Two strictly correlated electrons in a harmonic dot

In the continuous plane, two electrons have the angle-averaged density ρ of oscillator orbitals of unit length. By radial nodes and angular momentum, the occupations are 1 in (0, 0) and 1 in (0, 2). Pairs at distance d repel with w = 1/d − 1/√(d² + 4). V is the least mean repulsion of any plan, a joint distribution of the two positions with density ρ.

Bounds on the repulsion are rounded outwards (lower ones down, upper ones up). Gaps come from the printed numbers.

The distance is at most r₁ + r₂, with equality on opposite sides of the centre. Its mean is therefore at most ∫rρ ≈ 1·0.8862 + 1·1.662 ≈ 2.548, and as w is falling and convex, V ≥ w(∫rρ) ≥ 0.0837. Convexity also makes it best to match small radii with large ones, since swapping partners brings two distances closer together whenever one pair has both larger radii. With N(r) the mean number within r, the optimal plan has N(r₁) = t and N(r₂) = 2 − t, for t uniform in (0, 1). The two radii meet at r = 1.25.

To bound its energy, cut t into K equal slices. Since w is convex, a pair's mean repulsion in a slice is at least w at its mean distance (Jensen), and at most the chord of w there, drawn across all distances that the positions' ranges allow (w at the least, if they are unbounded). For K = 5, with the chords from unrounded radii:
t | inner radius | outer radius | mean distance | repulsion ≥ | ≤
0 to 0.2 | 0 to 0.470 | 2.09 to ∞ | 0.307 + 2.39 | 0.0729 | 0.1324
0.2 to 0.4 | 0.470 to 0.699 | 1.81 to 2.09 | 0.5887 + 1.942 | 0.0851 | 0.0884
0.4 to 0.6 | 0.699 to 0.896 | 1.61 to 1.81 | 0.7992 + 1.706 | 0.0872 | 0.0894
0.6 to 0.8 | 0.896 to 1.08 | 1.42 to 1.61 | 0.9883 + 1.514 | 0.0874 | 0.0892
0.8 to 1 | 1.08 to 1.25 | 1.25 to 1.42 | 1.166 + 1.338 | 0.0873 | 0.0889

Averaging over the slices, with the last upper bound standing for V in gap/V:
K | V ≥ | V ≤ | gap/V | time
1 | 0.0837 | 0.3748 | 346% | <0.01 s
2 | 0.0838 | 0.1523 | 81% | <0.01 s
5 | 0.08398 | 0.09766 | 16% | <0.01 s
20 | 0.08413 | 0.08560 | 1.7% | 0.03 s
100 | 0.084163 | 0.084298 | 0.16% | 0.1 s
500 | 0.0841683 | 0.0841831 | 0.018% | 0.7 s

The dual certificate is the Kantorovich potential u, with u′(r) = w′(r + f), where f is the partner's radius, and u(∞) = 0. Then u(r₁) + u(r₂) − w(d) is greatest on the plan, where it equals 0.2723, so V = ∫ρu − 0.2723. Uncertified values:
r | N(r) | f | w(r + f) | u(r) | u(f)
0.1 | 0.010 | 2.905 | 0.0557 | 0.2688 | 0.0593
0.23 | 0.052 | 2.511 | 0.0701 | 0.2615 | 0.0809
0.4 | 0.148 | 2.196 | 0.0801 | 0.2497 | 0.1026
0.59 | 0.299 | 1.938 | 0.0853 | 0.2349 | 0.1228
0.75 | 0.450 | 1.757 | 0.0871 | 0.2217 | 0.1377
0.9 | 0.604 | 1.602 | 0.0875 | 0.2092 | 0.1506
1 | 0.712 | 1.502 | 0.0875 | 0.2008 | 0.1589
1.2 | 0.939 | 1.304 | 0.0873 | 0.1841 | 0.1754
1.3 | 1.056 | 1.204 | 0.0873 | 0.1758 | 0.1838
1.5 | 1.285 | 1.002 | 0.0875 | 0.1591 | 0.2007
1.8 | 1.589 | 0.710 | 0.0868 | 0.1341 | 0.2250
2.2 | 1.853 | 0.397 | 0.0800 | 0.1023 | 0.2499